A one-dimensional cluster A₂B₂C with contact forces

The real line holds two bosons A of mass 1, two bosons B of mass 5 and one particle C of mass 2. H = Σpᵢ²/2mᵢ + Σgᵢⱼδ(xᵢ − xⱼ) over ten pairs (ħ = 1), where g(AA) = 2, g(AB) = −2, g(AC) = −3, g(BB) = −2 and g(BC) = −3. Is A₂B₂C stable, and where is the bottom E of its spectrum?

Decimal bounds, including those on the margin of stability, are rounded outwards (lower ones down, upper ones up). Percentages come from the printed bounds.

A pair of reduced mass μ has the cusp exp(−κ|x|), with κ = −μg: κ(AA) = −2 × 1/2 = −1, κ(AB) = 2 × 5/6 = 5/3, κ(AC) = 3 × 2/3 = 2, κ(BB) = 2 × 5/2 = 5 and κ(BC) = 3 × 10/7 = 30/7. So AB is bound at −½ × 5/3 × 2 = −5/3, AC is bound at −½ × 2 × 3 = −3, B₂ is bound at −½ × 5 × 2 = −5 and BC is bound at −½ × 30/7 × 3 = −45/7.

Hall–Post: the internal kinetic energy is the sum of the pairs' relative ones with weights (mᵢ + mⱼ)/14, and each weight divides that pair's energy. Dropping the AA repulsion leaves E ≥ −4 × (5/3)/(3/7) − 2 × 3/(3/14) − 5/(5/7) − 2 × (45/7)/(1/2) = −4805/63 ≥ −76.2699.

Barta: E is at least the least Hψ/ψ of any positive ψ. The product ψ of the ten cusps cancels every δ, and decays in each gap at the rate a = Σκ of the pairs spanning it. With vᵢ = −∂ᵢ ln ψ/mᵢ, the 16 orderings up to reflection have
ordering | a | v | Hψ/ψ = −Σ½mv² | probability, rounded to sum to 1
AABBC | 13/3, 32/3, 349/21, 88/7 | −13/3, −19/3, −25/21, 17/21, 44/7 | −10898/147 | 0.0705
AABCB | 13/3, 32/3, 349/21, 265/21 | −13/3, −19/3, −25/21, 2, 53/21 | −7778/147 | 0.0703
AACBB | 13/3, 32/3, 320/21, 265/21 | −13/3, −19/3, −16/7, 11/21, 53/21 | −7538/147 | 0.0766
ABABC | 13/3, 286/21, 349/21, 88/7 | −13/3, −13/7, −3, 17/21, 44/7 | −9358/147 | 0.0552
ABACB | 13/3, 286/21, 349/21, 265/21 | −13/3, −13/7, −3, 2, 53/21 | −6238/147 | 0.0550
ABBAC | 13/3, 286/21, 271/21, 88/7 | −13/3, −13/7, 1/7, 1/3, 44/7 | −25414/441 | 0.0711
ABBCA | 13/3, 286/21, 271/21, 13/3 | −13/3, −13/7, 1/7, 30/7, 13/3 | −20206/441 | 0.2064
ABCAB | 13/3, 286/21, 286/21, 265/21 | −13/3, −13/7, 0, 1, 53/21 | −5062/147 | 0.0672
ABCBA | 13/3, 286/21, 286/21, 13/3 | −13/3, −13/7, 0, 13/7, 13/3 | −15886/441 | 0.0978
ACABB | 13/3, 271/21, 320/21, 265/21 | −13/3, −30/7, −7/3, 11/21, 53/21 | −6922/147 | 0.0634
ACBAB | 13/3, 271/21, 286/21, 265/21 | −13/3, −30/7, −1/7, 1, 53/21 | −6502/147 | 0.0709
BAABC | 265/21, 286/21, 349/21, 88/7 | −53/21, −1, −3, 17/21, 44/7 | −27374/441 | 0.0190
BAACB | 265/21, 286/21, 349/21, 265/21 | −53/21, −1, −3, 2, 53/21 | −18014/441 | 0.0189
BABAC | 265/21, 286/21, 271/21, 88/7 | −53/21, −1, 1/7, 1/3, 44/7 | −2746/49 | 0.0244
BACAB | 265/21, 286/21, 286/21, 265/21 | −53/21, −1, 0, 1, 53/21 | −14486/441 | 0.0115
BBAAC | 265/21, 320/21, 271/21, 88/7 | −53/21, −11/21, 7/3, 1/3, 44/7 | −2886/49 | 0.0218
The least value, in AABBC, proves E ≥ −10898/147 ≥ −74.1361. The probabilities go as 1/Πa, halved for ABCBA and BACAB with no separate mirror image, and averaging with their unrounded values gives E ≤ −49.2178.

The v need not be a gradient. Squaring ∂ᵢ + mᵢvᵢ proves E ≥ −max Σ½mv² whenever the separation speeds of two neighbours, before and after their exchange, add up to at least −2g: −4 for AA, 4 for AB, 6 for AC, 4 for BB and 6 for BC. The optimum rounds to this, with v reversed and negated in mirror images.
ordering | v | Σ½mv²
AABBC | −3.22, −5.22, −1.18, 0.82, 5.14 | 50.39
AABCB | −3.68, −5.68, −1.46, 1.19, 2.87 | 50.23975
AACBB | −3.95, −5.95, −2.8, 0.55, 2.55 | 50.355
ABABC | −3.99, −1.94, −1.98, 1, 5.33 | 50.23815
ABACB | −4.43, −2.23, −2.45, 1.38, 3.05 | 50.4066
ABBAC | −4.2, −1.84, 0.16, 1.18, 5.69 | 50.4203
ABBCA | −4.73, −1.86, 0.14, 3.95, 5.44 | 50.28375
ABCAB | −4.88, −2.36, −0.2, 1.97, 3.01 | 50.4619
ABCBA | −5.15, −2.19, 0, 2.19, 5.15 | 50.503
ACABB | −5.07, −4.41, −1.56, 0.54, 2.54 | 50.37535
ACBAB | −5.14, −4.17, −0.33, 1.57, 2.7 | 50.3284
BAABC | −2.52, −0.57, −2.57, 1.02, 5.33 | 50.3508
BAACB | −2.81, −1.01, −3.01, 1.38, 3.07 | 50.247
BABAC | −2.56, −0.92, 0.3, 0.71, 5.74 | 50.23185
BACAB | −3.09, −1.61, 0, 1.61, 3.09 | 50.3326
BBAAC | −2.41, −0.41, 2.37, 0.37, 5.71 | 50.4215
In ABBCA, for instance, AB has 2.87 + 1.13 = 4 with BABCA, BB has 2 × 2 = 4, BC has 3.81 + 2.19 = 6 with ABCBA and CA has 1.49 + 4.51 = 6 with ABBAC. Hence E ≥ −50.503.

For an upper bound, let the rate in a gap depend freely on the two groups that it separates: a = 4.6 for A–AB₂C, 13.3 for B–A₂BC, 11.5 for C–A₂B₂, 10.1 for A₂–B₂C, 14.5 for AB–ABC, 12.9 for AC–AB₂, 15.2 for B₂–A₂C and 16.5 for BC–A₂B.
ordering | probability, rounded to sum to 1 | v | Σ½mv² | contacts Σga
AABBC | 0.0864 | −4.6, −5.5, −1.28, 1, 5.75 | 65.36 | 9.2 − 20.2 − 33 − 34.5 = −78.5
AABCB | 0.0747 | −4.6, −5.5, −1.28, 1.6, 2.66 | 50.05 | 9.2 − 20.2 − 49.5 − 39.9 = −100.4
AACBB | 0.0811 | −4.6, −5.5, −2.55, 0.38, 2.66 | 50.26 | 9.2 − 30.3 − 45.6 − 26.6 = −93.3
ABABC | 0.0602 | −4.6, −1.98, −2, 1, 5.75 | 57.94 | −9.2 − 29 − 33 − 34.5 = −105.7
ABACB | 0.0521 | −4.6, −1.98, −2, 1.6, 2.66 | 42.63 | −9.2 − 29 − 49.5 − 39.9 = −127.6
ABBAC | 0.0770 | −4.6, −1.98, 0.32, 1.4, 5.75 | 54.68 | −9.2 − 29 − 25.8 − 34.5 = −98.5
ABBCA | 0.1925 | −4.6, −1.98, 0.32, 4.15, 4.6 | 48.44 | −9.2 − 29 − 38.7 − 13.8 = −90.7
ABCAB | 0.0592 | −4.6, −1.98, 0, 1.2, 2.66 | 38.79 | −9.2 − 43.5 − 43.5 − 26.6 = −122.8
ABCBA | 0.0856 | −4.6, −1.98, 0, 1.98, 4.6 | 40.76 | −9.2 − 43.5 − 43.5 − 9.2 = −105.4
ACABB | 0.0635 | −4.6, −4.15, −2.3, 0.38, 2.66 | 48.50 | −13.8 − 38.7 − 30.4 − 26.6 = −109.5
ACBAB | 0.0666 | −4.6, −4.15, −0.32, 1.2, 2.66 | 46.47 | −13.8 − 38.7 − 29 − 26.6 = −108.1
BAABC | 0.0208 | −2.66, −1.2, −2, 1, 5.75 | 55.97 | −26.6 + 29 − 33 − 34.5 = −65.1
BAACB | 0.0180 | −2.66, −1.2, −2, 1.6, 2.66 | 40.66 | −26.6 + 29 − 49.5 − 39.9 = −87
BABAC | 0.0266 | −2.66, −1.2, 0.32, 1.4, 5.75 | 52.71 | −26.6 − 29 − 25.8 − 34.5 = −115.9
BACAB | 0.0103 | −2.66, −1.2, 0, 1.2, 2.66 | 36.82 | −26.6 − 43.5 − 43.5 − 26.6 = −140.2
BBAAC | 0.0254 | −2.66, −0.38, 2.3, 1.4, 5.75 | 54.74 | −26.6 − 30.4 + 25.8 − 34.5 = −65.7
The unrounded entries give E ≤ −49.7261, and sums of 3, 8 and 24 such functions, with identical particles told apart and then symmetrized, give −49.8489, −49.9346 and −49.9694 (2.0 s).

Against E ≤ −49.9694, relative gaps are 53% for Hall–Post, 48% for Barta and 0.76% for the unrounded v, whose bound is −50.3495 (60 ms). Dropping the AA repulsion lowers that to −54.606. Uncertified, the optimum's multipliers (and the trial state) give probability 0.178 (0.185) to ABBCA, 0.110 (0.096) to AABBC and 0.085 (0.082) to AACBB, the trial state's three likeliest orderings, while ⟨δ⟩ is 1.81 (1.93) for AA, 3.54 (3.56) for AB, 3.57 (3.50) for AC, 7.41 (7.52) for BB and 6.62 (6.52) for BC.

The same bound on the fragments gives thresholds of at least −39.2096 for A + AB₂C, at least −24.2000 for A₂ + B₂C, at least −19.5549 for B + A₂BC, at least −15.9372 for AB + ABC, at least −14.0534 for C + A₂B₂, at least −13.6893 for AC + AB₂, at least −9.8890 for B₂ + A₂C and at least −8.8910 for BC + A₂B. So A₂B₂C is stable, by at least 10.7598, or about 22% of |E|.